Rydberg blockade on a 26-site patch of the honeycomb lattice, at detuning Δ = −1

26 atoms sit on a triangular grid of spacing 1 (dots are empty):
   .   1   .   2   3   .   .
 .   .   4   5   .   6   .
   .   7   .   8   9   .   .
10   .  11  12   .  13   .
  14  15   .  16  17   .   .
 .   .  18  19   .  20  21
   .   .   .  22  23   .  24
 .   .   .  25   .  26   .
A radius of 2.3 blockades 102 pairs. No such pair may be doubly excited. In units of half the Rabi frequency, H = −Σ σˣᵢ − Δk on the allowed configurations, where k counts excited atoms and Δ = −1. Bound the lowest energy E₀.

Bounds, including those on Hψ/ψ, ⟨k⟩ and the cliques' levels, are rounded outwards (lower ones down, upper ones up). Widths come from the printed bounds.

Keeping the blockade only inside the cliques {1,4}, {2,3,5,6,8,9}, {7,10,11,14,15}, {12,13,16,17}, {18,19,22,25}, {20,21,23,24,26} enlarges the space, which can only lower the energy. Each clique is then a superatom whose drive grows as √size, with lowest level −(−1 + √(1 + 4×6))/2 = −2, −(−1 + √(1 + 4×5))/2 > −1.792, −(−1 + √(1 + 4×4))/2 > −1.562 and −(−1 + √(1 + 4×2))/2 = −1, so E₀ ≥ −2 − 2×1.792 − 2×1.562 − 1 = −9.708.

Off-diagonal elements are ≤ 0, so E₀ ≥ min Hψ/ψ for any ψ > 0 (Barta). The N(k) configurations with k excitations leave at most F(k) atoms free to be excited. Take ψ = 0.38ᵏ. Then Hψ/ψ (last column) is lowest for an excited set that leaves the most free:
k | N | such a set | its free atoms | F | −k/0.38 + k − 0.38F ≥
0 | 1 | {} | {1…26} | 26 | −9.88
1 | 26 | {1} | {3,6,8…26} | 21 | −9.62
2 | 223 | {1,3} | {10…26} | 17 | −9.73
3 | 779 | {1,3,10} | {12,13,16…26} | 13 | −9.84
4 | 1109 | {1,3,10,24} | {12,13,16,17,18,19,22,25} | 8 | −9.57
5 | 586 | {1,3,10,13,24} | {18,19,22,25} | 4 | −9.68
6 | 86 | {1,3,10,12,20,25} | {} | 0 | −9.79
So this ψ gives E₀ ≥ −9.88. From above, ψ = 0.3ᵏ weights the rows by N×0.09ᵏ, mostly k = 0 (17.27%), k = 1 (40.41%), k = 2 (31.19%), k = 3 (9.81%) and k = 4 (1.26%). The unrounded weights give ⟨k⟩ ≥ 1.375, so E₀ ≤ −(−1 + 2/0.3)⟨k⟩ ≤ −7.79.

Now let ψ be any function of k. Barta gives E₀ ≥ −9.72 if every ratio r(k) = ψ(k+1)/ψ(k) has F(k)r(k) ≤ 9.72 + k − k/r(k−1). Rounding each down:
  r(0) = 9.72/26 → 0.3738
  r(1) = (9.72 + 1 − 1/0.3738)/21 → 0.383
  r(2) = (9.72 + 2 − 2/0.383)/17 → 0.3822
  r(3) = (9.72 + 3 − 3/0.3822)/13 → 0.3746
  r(4) = (9.72 + 4 − 4/0.3746)/8 → 0.3802
  r(5) = (9.72 + 5 − 5/0.3802)/4 → 0.3922
and finally 9.72 + 6 − 6/0.3922 ≈ 0.42 ≥ 0. This is a tridiagonal eigenproblem with squared off-diagonals (k+1)F(k) = 26, 42, 51, 52, 40, 24. Rayleigh's upper bound replaces F(k) by its mean (k+1)N(k+1)/N(k), giving 26, 2²×223/26 ≈ 34.3, 3²×779/223 ≈ 31.4, 4²×1109/779 ≈ 22.8, 5²×586/1109 ≈ 13.2, 6²×86/586 ≈ 5.28.

Barta's and Rayleigh's bounds, each optimized separately, with parameters counted after symmetry and widths relative to the 7.982 that driving provably gains:
  ψ(k), from the two tridiagonal eigenvalues (6 parameters): [−9.7179, −7.8314], 24%
  a factor per excited atom (26 parameters, 0.1 s): [−9.3346, −7.9643], 17%
  × a function of k (31 parameters, 0.5 s): [−8.6038, −7.9698], 7.9%
  × a factor per free atom (54 parameters, 1 s): [−8.0652, −7.9816], 1.0%
  eigenvector (all 2810 configurations): [−7.9821, −7.9820]

Eigenvectors also give E₀ ≥ −7.5895 at Δ = −1.25 and −8.4078 at −0.75. By concavity in Δ, the ground state's ⟨k⟩ lies between 4(7.982 − 7.5895) = 1.57 and 4(8.4078 − 7.982) = 1.7032.